A ladder of bounds on the lowest ¹Σ⁺, ³Σ⁺ and ³Π levels of two electrons on charges 5/2 and 2 at R = 0.5 bohr

Two electrons move in the continuum around fixed point charges: X(1) and X(2) are a distance R apart, where R = 0.5. In atomic units Ĥ = h₁ + h₂ + 1/r₁₂, with h = −∇²/2 − (5/2)/r_X(1) − 2/r_X(2). Energies omit the Coulomb energy among the centres, 5/0.5 = 10. The point group is C∞v, of whose rotations about the z axis only multiples of 45° are used to sort the states. In each of the sectors ¹Σ⁺ (totally symmetric), ³Σ⁺ and ³Π (transforming like x), the levels are E₀ ≤ E₁ ≤ …, with each multiplet counted once. Enclose E₀.

Bounds are rounded outwards (lower ones and ρ down, upper ones up). Percentage gaps come from the printed numbers.

The simplest bound unites the centres. With the hydrogen-like g_A = −∇²/2 − 4.5/r_A, h = (5/9)g_X(1) + (4/9)g_X(2), so dropping the repulsion and filling each g's shells gives at least −20.25 for singlets (1s²) and −12.65625 for triplets (1s 2s). The states of h below −0.52 are counted by the eigenvalues above 1 of its Birman–Schwinger kernel. Expanding that in 1300 Sturmians, with a bound on the rest, shows that eigenvalue number 31 is at most 0.909, so there are only 30: 10×σ + 6×π + 3×δ + φ. Gaussian orbitals |i⟩ approximate those, and 4×σ + 3×π + δ more allow for correlation. Bounds on their residuals prove h ≥ Σ eᵢ|i⟩⟨i| − 0.52(1 − P), where P projects on all 42. These are the main ones used below, with their radius about the centre of charge, their mean inverse distance from each kind of centre (which shows where they sit) and their e:

orbital | √⟨r²⟩ | ⟨1/r_X(1)⟩ | ⟨1/r_X(2)⟩ | e
1σ | 0.537 | 2.76 | 2.43 | −7.102
2σ | 1.05 | 1.42 | 1.49 | −2.926
1π | 1.30 | 1.01 | 0.99 | −2.375
3σ | 1.73 | 0.87 | 0.82 | −2.101
4σ | 2.7 | 0.57 | 0.58 | −1.226
5σ | 2.4 | 0.52 | 0.52 | −1.145
2π | 2.5 | 0.51 | 0.51 | −1.134
3π | 3.1 | 0.47 | 0.46 | −1.079
4π | 5.0 | 0.28 | 0.28 | −0.637

¹Σ⁺ has 14·15/2 (σ⊗σ) + 9·10/2 (π⊗π) + 4·5/2 (δ⊗δ) + 1·2/2 (φ⊗φ) = 161 configurations. ³Σ⁺ has 14·13/2 (σ⊗σ) + 9·8/2 (π⊗π) + 4·3/2 (δ⊗δ) = 133 configurations. ³Π has 14·9 (σ⊗π) + 9·4 (π⊗δ) + 4·1 (δ⊗φ) = 166 configurations. Without repulsion a configuration has its bare energy, the sum of its e. A state with an electron outside P is only known to lie above −7.102 − 0.52 = −7.622, a ceiling on every bound from these orbitals. Bazley's projection restores part of the repulsion: by Cauchy–Schwarz, 1/r₁₂ is at least the operator that is (Q r₁₂ Q)⁻¹ on a set Q of configurations and 0 elsewhere, so that replacement lowers every level.

Alone in Q, a configuration is lifted by 1/⟨r₁₂⟩, which is less than its true ⟨1/r₁₂⟩, while the others stay at their bare energies. The lowest few are:

sector | configuration | bare | ⟨r₁₂⟩ | bare + 1/⟨r₁₂⟩ | ⟨1/r₁₂⟩
¹Σ⁺ | (1σ)² | −7.102 − 7.102 = −14.204 | 0.6858 | −12.75 | 1.94
¹Σ⁺ | 1σ 2σ | −7.102 − 2.926 = −10.028 | 0.9724 | −9.00 | 1.43
¹Σ⁺ | 1σ 3σ | −7.102 − 2.101 = −9.203 | 1.667 | −8.60 | 0.836
¹Σ⁺ | 1σ 4σ | −7.102 − 1.226 = −8.328 | 2.589 | −7.94 | 0.558
³Σ⁺ | 1σ 2σ | −7.102 − 2.926 = −10.028 | 1.175 | −9.18 | 1.01
³Σ⁺ | 1σ 3σ | −7.102 − 2.101 = −9.203 | 1.696 | −8.61 | 0.687
³Σ⁺ | 1σ 4σ | −7.102 − 1.226 = −8.328 | 2.608 | −7.94 | 0.483
³Σ⁺ | 1σ 5σ | −7.102 − 1.145 = −8.247 | 2.333 | −7.82 | 0.509
³Π | 1σ 1π | −7.102 − 2.375 = −9.477 | 1.351 | −8.74 | 0.882
³Π | 1σ 2π | −7.102 − 1.134 = −8.236 | 2.362 | −7.81 | 0.501
³Π | 1σ 3π | −7.102 − 1.079 = −8.181 | 2.959 | −7.84 | 0.432
³Π | 1σ 4π | −7.102 − 0.637 = −7.739 | 4.664 | −7.52 | 0.281

With Q made of all configurations of the lowest orbitals (16 s in all), each sector's first two levels are bounded as follows:

orbitals | size of Q in ¹Σ⁺ | E₀ ≥ | E₁ ≥ | size of Q in ³Σ⁺ | E₀ ≥ | E₁ ≥ | size of Q in ³Π | E₀ ≥ | E₁ ≥
1 | 1 | −12.746 | −10.028 | 0 | −10.028 | −9.203 | 0 | −9.477 | −8.236
2 | 3 | −12.731 | −9.203 | 1 | −9.203 | −9.178 | 0 | −9.477 | −8.236
4 | 4 | −12.722 | −9.203 | 1 | −9.203 | −9.178 | 2 | −8.737 | −8.236
5 | 7 | −12.687 | −8.999 | 3 | −9.165 | −8.614 | 3 | −8.730 | −8.236
7 | 16 | −12.682 | −8.965 | 10 | −9.147 | −8.611 | 5 | −8.730 | −8.236
13 | 22 | −12.679 | −8.962 | 13 | −9.146 | −8.610 | 18 | −8.710 | −7.821
18 | 47 | −12.669 | −8.951 | 34 | −9.138 | −8.596 | 36 | −8.708 | −7.820
30 | 83 | −12.664 | −8.951 | 63 | −9.137 | −8.591 | 81 | −8.703 | −7.812
37 | 113 | −12.640 | −8.899 | 89 | −9.118 | −8.586 | 124 | −8.679 | −7.797
42 | 161 | −12.485 | −8.834 | 133 | −9.077 | −8.559 | 166 | −8.657 | −7.795

For a normalized ψ of K symmetrized correlated Gaussians, λ = ⟨Ĥ⟩ is an upper bound and r = (Ĥ − λ)ψ is the residual. If λ < ρ ≤ E₁, then (Ĥ − E₀)(Ĥ − ρ) ≥ 0, which gives Temple's E₀ ≥ λ − ‖r‖²/(ρ − λ). Even with half its kinetic energy, h is certified to stay above −10.9. So with T the electrons' kinetic energy and any s > 0, Ĥ + c ≥ (T + s)/2 for c = 21.8 + s/2. Dividing the product by Ĥ + c discounts the residual's short wavelengths, and gives the weighted bound E₀ ≥ λ − μ(ρ + c)/(ρ − λ) for a certified μ ≥ 2⟨r|(T + s)⁻¹|r⟩. Both norms are rounded up far enough to cover the rounding of λ.

¹Σ⁺ has ρ = −8.834, s = 5 and c = 24.3:

K | λ | ‖r‖² | μ | Temple's bound | weighted bound | seconds
4 | −12.289 | 22.5 | 0.194 | −18.81 | −13.158 | 0.2
8 | −12.348 | 16.3 | 0.0676 | −16.99 | −12.646 | 0.4
16 | −12.3743 | 8.04 | 0.0118 | −14.65 | −12.4259 | 1
32 | −12.37864 | 3.31 | 0.00158 | −13.313 | −12.38554 | 2.0
64 | −12.379204 | 1.24 | 0.000124 | −12.729 | −12.379745 | 4.3
128 | −12.3792470 | 0.393 | 8.24×10⁻⁶ | −12.491 | −12.3792830 | 12
256 | −12.37924956 | 0.236 | 1.09×10⁻⁶ | −12.4459 | −12.37925432 | 40

In the last row ρ − λ = 3.54524956, so the weighted bound subtracts 1.09×10⁻⁶·15.466/3.54524956 ≤ 0.00000476.

³Σ⁺ has ρ = −8.559, s = 5 and c = 24.3:

K | λ | ‖r‖² | μ | Temple's bound | weighted bound | seconds
4 | −8.507 | 13.9 | 0.111 | no bound | no bound | 0.2
8 | −8.973 | 17.6 | 0.180 | −51.5 | −15.817 | 0.4
16 | −9.042 | 9.97 | 0.0429 | −29.7 | −10.441 | 0.9
32 | −9.060 | 4.33 | 0.00576 | −17.71 | −9.241 | 1.8
64 | −9.0630 | 1.79 | 0.000585 | −12.62 | −9.0813 | 4.3
128 | −9.06326 | 0.721 | 5.01×10⁻⁵ | −10.50 | −9.06483 | 11
256 | −9.063279 | 0.289 | 7.90×10⁻⁶ | −9.637 | −9.063526 | 35

In the last row ρ − λ = 0.504279, so the weighted bound subtracts 7.90×10⁻⁶·15.741/0.504279 ≤ 0.000247.

³Π has ρ = −7.795, s = 5 and c = 24.3 (its Gaussians also reach ³Φ, which Bazley's bound puts above −7.622):

K | λ | ‖r‖² | μ | Temple's bound | weighted bound | seconds
4 | −8.543 | 16.2 | 0.207 | −30.3 | −13.111 | 0.3
8 | −8.621 | 8.52 | 0.0478 | −19.0 | −9.577 | 0.8
16 | −8.643 | 4.80 | 0.00880 | −14.31 | −8.815 | 1.7
32 | −8.6472 | 1.84 | 0.000968 | −10.81 | −8.6660 | 3.5
64 | −8.64767 | 0.825 | 0.000185 | −9.616 | −8.65126 | 6.4
128 | −8.647738 | 0.552 | 3.87×10⁻⁵ | −9.296 | −8.648488 | 16
256 | −8.647749 | 0.282 | 1.12×10⁻⁵ | −8.979 | −8.647966 | 50

In the last row ρ − λ = 0.852749, so the weighted bound subtracts 1.12×10⁻⁵·16.505/0.852749 ≤ 0.000217.

Here are the lower bounds together. In brackets is each one's gap to the best upper bound, relative to the ionization energy (the ion's ground energy, from a separate trial function, less this level's upper bound: −7.101 + 12.379 = 5.278 for ¹Σ⁺, −7.101 + 9.063 = 1.962 for ³Σ⁺, −7.101 + 8.647 = 1.546 for ³Π).

method | ¹Σ⁺ | ³Σ⁺ | ³Π
united centres | −20.25 (149%) | −12.657 (183%) | −12.657 (259%)
bare | −14.204 (35%) | −10.028 (49%) | −9.477 (54%)
Bazley, one configuration | −12.746 (6.9%) | −9.203 (7.1%) | −8.737 (5.8%)
Bazley, 42 orbitals | −12.485 (2.0%) | −9.077 (0.70%) | −8.657 (0.60%)
Temple | −12.4459 (1.3%) | −9.637 (29%) | −8.979 (21%)
weighted | −12.37925432 (0.000090%) | −9.063526 (0.013%) | −8.647966 (0.014%)
E₀ ∈ | [−12.37925432, −12.37924956] | [−9.063526, −9.063279] | [−8.647966, −8.647749]

³Σ⁺ − ¹Σ⁺ is in [3.31572356, 3.31597532], and the first row whose bound on ³Σ⁺ proves that order is "bare". ³Π − ¹Σ⁺ is in [3.73128356, 3.73150532], and the first row whose bound on ³Π proves that order is "bare". Adding 10 for the centres puts ¹Σ⁺ above −2.380, at least 2.745 above separated centres with one 1s electron on a charge 5/2 and one 1s electron on a charge 2 (−25/8 − 2 = −5.125). Adding 10 for the centres puts ³Σ⁺ above 0.936, at least 6.061 above separated centres with one 1s electron on a charge 5/2 and one 1s electron on a charge 2. The lowest triplet is ³Σ⁺, as the same methods give ³Π ≥ −8.647966, ³Δ ≥ −7.783 and at least −7.622 in every other sector. The last trial functions have these means, which are not bounds (Σ runs over the electrons, and equivalent centres are averaged):

state | kinetic energy | r₁₂ | 1/r₁₂ | Σ1/r_X(1) | Σ1/r_X(2)
¹Σ⁺ | 8.141 | 0.764 | 1.713 | 5.181 | 4.640
³Σ⁺ | 7.289 | 1.31 | 0.912 | 3.957 | 3.686
³Π | 6.086 | 1.56 | 0.770 | 3.593 | 3.261